Matching powers in a factorization for a decic potential on the line

(a) A particle on the line has H = −d²/dx² + V with V = x¹⁰ − 2x⁸ + 3x⁶ − 7x⁴ + 5x² (ħ²/2m = 1). E₀ is its lowest energy. Choose the factorization so as to cancel as much of V as possible. Does it give E₀ exactly?
(b) As in (a), with V = x¹⁰ − 2x⁸ + 3x⁶ − 7x⁴ + 11x²/2.

Bounds are rounded outwards (lower ones down, upper ones up). Gaps and percentages come from the rounded numbers as printed.

(a) The ground state has no node, so work among even states. By symmetry all formulas are written for x > 0.

For real W(x), integrating ‖ψ′ + Wψ‖² by parts gives H = A†A + U, with A = d/dx + W and U = V + W′ − W² (W(0) = 0 leaves no boundary term). As A†A ≥ 0, E₀ ≥ inf U, and a number lies under U if the difference can be written with no negative term. Take W = ax⁵ + bx³ + kx, and cancel the coefficients in U of
  x¹⁰: 1 − a² = 0, take a = 1
  x⁸: −2ab − 2 = −2b − 2 = 0, so b = −1
  x⁶: −2ak − b² + 3 = 2 − 2k = 0, so k = 1

With W = x⁵ − x³ + x,
  W′ = 5x⁴ − 3x² + 1 and W² = x¹⁰ − 2x⁸ + 3x⁶ − 2x⁴ + x²
  U = x² + 1
  U − 1 = x² ≥ 0
so E₀ ≥ 1, though not with equality, as U isn't constant.

It pays to cancel less. For W = x⁵ − 23x³/20 + 27x/20,
  W′ = 5x⁴ − 69x²/20 + 27/20 and W² = x¹⁰ − 23x⁸/10 + 1609x⁶/400 − 621x⁴/200 + 729x²/400
  U = 3x⁸/10 − 409x⁶/400 + 221x⁴/200 − 109x²/400 + 27/20
  U − 1021/768 = (x² − 1/6)²[(3/10)(x² − 123/80)² + 2013/64000] + 233x⁴/4800 ≥ 0
so E₀ ≥ 1021/768 > 1.329.

Upper bound. The mean energy of any trial state is at least E₀. The state ψ = e^(−ax²/2) has ⟨xⁿ⁺²⟩/⟨xⁿ⟩ = (n + 1)/(2a), and kinetic energy a/2. So ⟨H⟩ = a/2 + 945/(32a⁵) − 105/(8a⁴) + 45/(8a³) − 21/(4a²) + 5/(2a), which has a minimum near a = 2.22, and a = 2 gives E₀ ≤ 1 + 945/1024 − 105/128 + 45/64 − 21/16 + 5/4 = 1785/1024 < 1.744.

A more flexible state does better. Take ψ = (1 + x²)φ with φ = e^(−3x²/2), so that ψ′/φ = −3x³ − x. Averaging over the normalized φ², ⟨xⁿ⁺²⟩/⟨xⁿ⟩ = (n + 1)/6, so ⟨x²⟩ = 1/6, ⟨x⁴⟩ = 1/12, ⟨x⁶⟩ = 5/72, ⟨x⁸⟩ = 35/432 and ⟨x¹⁴⟩ = 5005/10368. Then
  norm = ⟨x⁴ + 2x² + 1⟩ = 1/12 + 1/3 + 1 = 17/12
  kinetic = ⟨9x⁶ + 6x⁴ + x²⟩ = 5/8 + 1/2 + 1/6 = 31/24
  potential = ⟨x¹⁴ − 3x⁸ − 6x⁶ + 3x⁴ + 5x²⟩ = 5005/10368 − 35/144 − 5/12 + 1/4 + 5/6 = 9397/10368
and E₀ ≤ (31/24 + 9397/10368)/(17/12) = 22789/14688 < 1.552.

So 1.329 ≤ E₀ ≤ 1.552, a gap of 10% of the zero-point energy (2.17). Numerically (uncertified) E₀ ≈ 1.3749. On the same scale the lower bounds 1.000 and 1.329 miss it by 17% and 2.1%, and the upper bounds 1.744 and 1.552 by 17% and 8.2%.

(b) Take W = ax⁵ + bx³ + kx, and cancel the coefficients in U of
  x¹⁰: 1 − a² = 0, take a = 1
  x⁸: −2ab − 2 = −2b − 2 = 0, so b = −1
  x⁶: −2ak − b² + 3 = 2 − 2k = 0, so k = 1

With W = x⁵ − x³ + x,
  W′ = 5x⁴ − 3x² + 1 and W² = x¹⁰ − 2x⁸ + 3x⁶ − 2x⁴ + x²
  U = 3x²/2 + 1
  U − 1 = 3x²/2 ≥ 0
so E₀ ≥ 1, though not with equality, as U isn't constant.

It pays to cancel less. For W = x⁵ − 5x³/4 + 19x/12,
  W′ = 5x⁴ − 15x²/4 + 19/12 and W² = x¹⁰ − 5x⁸/2 + 227x⁶/48 − 95x⁴/24 + 361x²/144
  U = x⁸/2 − 83x⁶/48 + 47x⁴/24 − 109x²/144 + 19/12
  U − 37/25 = (1/2)(x⁴ − 83x²/48 + 9/20)² + 307x⁴/23040 + 61x²/2880 + 1/480 ≥ 0
so E₀ ≥ 37/25 = 1.48.

Upper bound. The state ψ = e^(−ax²/2) has ⟨xⁿ⁺²⟩/⟨xⁿ⟩ = (n + 1)/(2a), and kinetic energy a/2. So ⟨H⟩ = a/2 + 945/(32a⁵) − 105/(8a⁴) + 45/(8a³) − 21/(4a²) + 11/(4a), which has a minimum near a = 2.26, and a = 2 gives E₀ ≤ 1 + 945/1024 − 105/128 + 45/64 − 21/16 + 11/8 = 1913/1024 < 1.87.

So 1.48 ≤ E₀ ≤ 1.87, a gap of 24% of the zero-point energy (1.65). Numerically (uncertified) E₀ ≈ 1.543. On the same scale the lower bounds 1.00 and 1.48 miss it by 33% and 3.8%, and the upper by 20%.